Ground-state conditions on ⟨YY⟩ for the spin-1/2 XYZ model in a field on the triangular kagome lattice, J = (−1, 0.5), η = 0.5, Δ = 0.4, h = 2

Spins 1/2 with Pauli matrices X, Y, Z sit on the infinite triangular kagome lattice (a kagome lattice with a small triangle set into each triangle). Its 2D cell has nine sites (A1 to A3, B1 to B6), and B5(0,−1) is B5 shifted by (0,−1) cells. Each cell's 18 bonds form two symmetry classes:
class 1, J₁ = −1: A1–B1, A1–B3, A1–B5(0,−1), A1–B6(0,−1), A2–B1, A2–B2, A2–B4, A2–B5, A3–B2, A3–B3, A3–B4(−1,0), A3–B6(−1,0) (making a connected net)
class 2, J₂ = 0.5: B1–B2, B1–B3, B2–B3, B4–B5, B4–B6, B5–B6 (making triangles)
H = Σ J (XᵢXⱼ + η YᵢYⱼ + Δ ZᵢZⱼ) − h Σ Zᵢ counts each bond once, with η = 0.5, Δ = 0.4 and h = 2. Bound y₂, the mean of ⟨YY⟩ over the class-2 bonds, from both sides, for every periodic state that has the least energy per site, e.

Bounds and ranges are rounded outwards (lower ends down, upper ends up). Widths and percentages come from the printed numbers.

Let x₁, x₂ be the means of ⟨XX⟩ over each class, y₁, y₂ those of ⟨YY⟩ over each class, z₁, z₂ those of ⟨ZZ⟩ over each class and m(A), m(B) those of ⟨Z⟩ over each letter's sites. Then e = −(4/3)x₁ + (1/3)x₂ − (2/3)y₁ + (1/6)y₂ − (8/15)z₁ + (2/15)z₂ − (2/3)m(A) − (4/3)m(B). A ground state is stationary, ⟨[H, O]⟩ = 0 for any local O. It is also stable, ⟨P†[H, P]⟩ ≥ 0, as no local operator P can lower its energy (Bratteli–Kishimoto–Robinson). Both conditions are linear in the state, so they survive averaging over symmetries.

Call B1 site 0 and its neighbours A1, A2, B2, B3 sites 1 to 4. Then
  [H, X₀]/2i = −2Y₀ − 0.4 Y₀Z₁ − 0.4 Y₀Z₂ + 0.2 Y₀Z₃ + 0.2 Y₀Z₄ + 0.5 Z₀Y₁ + 0.5 Z₀Y₂ − 0.25 Z₀Y₃ − 0.25 Z₀Y₄
  [H, Y₀]/2i = 2X₀ + 0.4 X₀Z₁ + 0.4 X₀Z₂ − 0.2 X₀Z₃ − 0.2 X₀Z₄ − Z₀X₁ − Z₀X₂ + 0.5 Z₀X₃ + 0.5 Z₀X₄
For P = aX₀ + ibY₀, stability reads a²(2m(B) + 0.8 z₁ − 0.4 z₂ + y₁ − 0.5 y₂) + 2ab(−2 − 0.8 m(A) + 0.4 m(B)) + b²(2m(B) + 0.8 z₁ − 0.4 z₂ + 2x₁ − x₂) ≥ 0 for all real a and b. In particular a = ±b gives 4.8 m(B) + 1.6 z₁ − 0.8 z₂ + y₁ − 0.5 y₂ + 2x₁ − x₂ − 4 − 1.6 m(A) ≥ 0 and 3.2 m(B) + 1.6 z₁ − 0.8 z₂ + y₁ − 0.5 y₂ + 2x₁ − x₂ + 4 + 1.6 m(A) ≥ 0.

Any state bounds e from above. These repeat a unit along the given cell vectors, perhaps with commuting or disjoint gates on top, so that interval arithmetic can evaluate them on the infinite lattice.
optimized unit | repeated by | e ≤
nine unentangled spins | (1,0) (0,1) | −2.4 + 10⁻⁶
nine spins with 18 commuting gates exp(−iθSᶻSᶻ), one a bond, in local axes | (1,0) (0,1) | −2.4303
one 16-site and one 11-site cluster | (1,1) (1,−2) | −2.4248
one 16-site and one 11-site cluster joined by four 4-site and one 3-site gate | (1,1) (1,−2) | −2.4319

The matrix ⟨P†Q⟩ over any list of operators is positive semidefinite in every state. A ground state averaged over symmetries keeps its energy, so entries can be equated under translations and 12 point operations, and many vanish or coincide by spin symmetries and time reversal. Optimizing over the remaining entries, or moments, is a semidefinite program, whose dual certificate is verified in interval arithmetic. Lists are centred on A1 and B1, with 1 included, and reach is the sum of an operator's sites' distances from the centre, in bonds. This positivity uses X, Y, Z to reach 3 (57+54); H's own bond strings to reach 3 (42+39); other Pauli strings on bonds to reach 3 (84+78); products of spins two steps apart to reach 2 (90+72). Stability uses X, Y, Z to reach 2 (33+30); bond strings to reach 1 (36+36). The equations come from those short products O of two listed operators whose commutator needs no new moment. Each row minimizes and maximizes y₂, and also e where no trial energy is assumed.
row | constraints | moments | equations | y₂ | width, of the possible 2 | e | seconds for y₂
1 | positivity, and e at most the unentangled state's | 1477 | 0 | −0.103 to 0.169 | 14% | ≥ −2.4341 | 4
2 | positivity, and e at most the best trial state's | 1477 | 0 | −0.010 to 0.060 | 3.5% | ≥ −2.4341 | 4
3 | positivity and stationarity, with no trial state | 1477 | 96 | −0.334 to 0.819 | 58% | −2.4341 to 2.2569 | 3
4 | row 3, and stability for P on one site | 1477 | 96 | 0.010 to 0.041 | 1.6% | −2.4341 to −2.3808 | 4
5 | row 3, and stability for sums of one-site operators | 1477 | 96 | 0.023 to 0.026 | 0.15% | −2.4341 to −2.4316 | 4
6 | row 5, with bond strings in those sums | 1477 | 96 | 0.024 to 0.025 | 0.050% | −2.4341 to −2.4337 | 6
7 | row 6 without stationarity | 1477 | 0 | 0.023 to 0.026 | 0.15% | −2.4341 to −2.4337 | 5
8 | row 6, and e at most the best trial state's | 1477 | 96 | 0.024 to 0.025 | 0.050% | ≥ −2.4341 | 5
9 | row 8 with longer lists | 3522 | 277 | 0.024 to 0.025 | 0.050% | ≥ −2.4341 | 63

Row 9 takes H's own bond strings to reach 4 (54+45); other Pauli strings on bonds to reach 4 (108+90); three-spin products to reach 2 (162+162) for positivity and X, Y, Z to reach 3 (57+54) for stability. The trial energy alone (row 2) leaves a window of 0.07, stability and stationarity alone (row 6) leave 0.001, and together (row 8) they leave 0.001. With no wavefunction at all, the conditions prove e ≤ −2.4337, which beats every trial state here.

The rows' certificates aren't printed. Row 1 gives the best lower bound on e, and row 6 the best upper one. So −2.4341 ≤ e ≤ −2.4337. Diagonalizing 9 sites with periods (1,0) (0,1) gives an uncertified −2.4355, which the lower bound rules out for the infinite lattice.
The result is 0.024 ≤ y₂ ≤ 0.025, from row 6. The unentangled state has 0.000, which is ruled out, and the best trial state has 0.025. Row 8 also bounds other symmetry-averaged means:
mean | proved range
x₁ | 0.097 to 0.100
x₂ | −0.017 to −0.015
y₁ | −0.093 to −0.092
XX on A1–B2 (2 steps apart) | −0.014 to −0.010
XX on A1–A2 (2 steps apart) | 0.022 to 0.027
XX on A1–B4 (3 steps apart) | 0.002 to 0.014

At other fields, row 6 needs no trial state to give:
h | y₂ | e | width of e's range, relative to its lower end
0.5 | −0.252 to 0.114 | −1.1169 to −0.8818 | 21%
1 | 0.003 to 0.023 | −1.4660 to −1.4525 | 0.92%
1.5 | 0.022 to 0.025 | −1.9436 to −1.9422 | 0.072%
2.5 | 0.023 to 0.024 | −2.9283 to −2.9281 | 0.0068%
3 | 0.022 to 0.023 | −3.4244 to −3.4242 | 0.0058%
4 | 0.019 to 0.020 | −4.4191 to −4.4190 | 0.0023%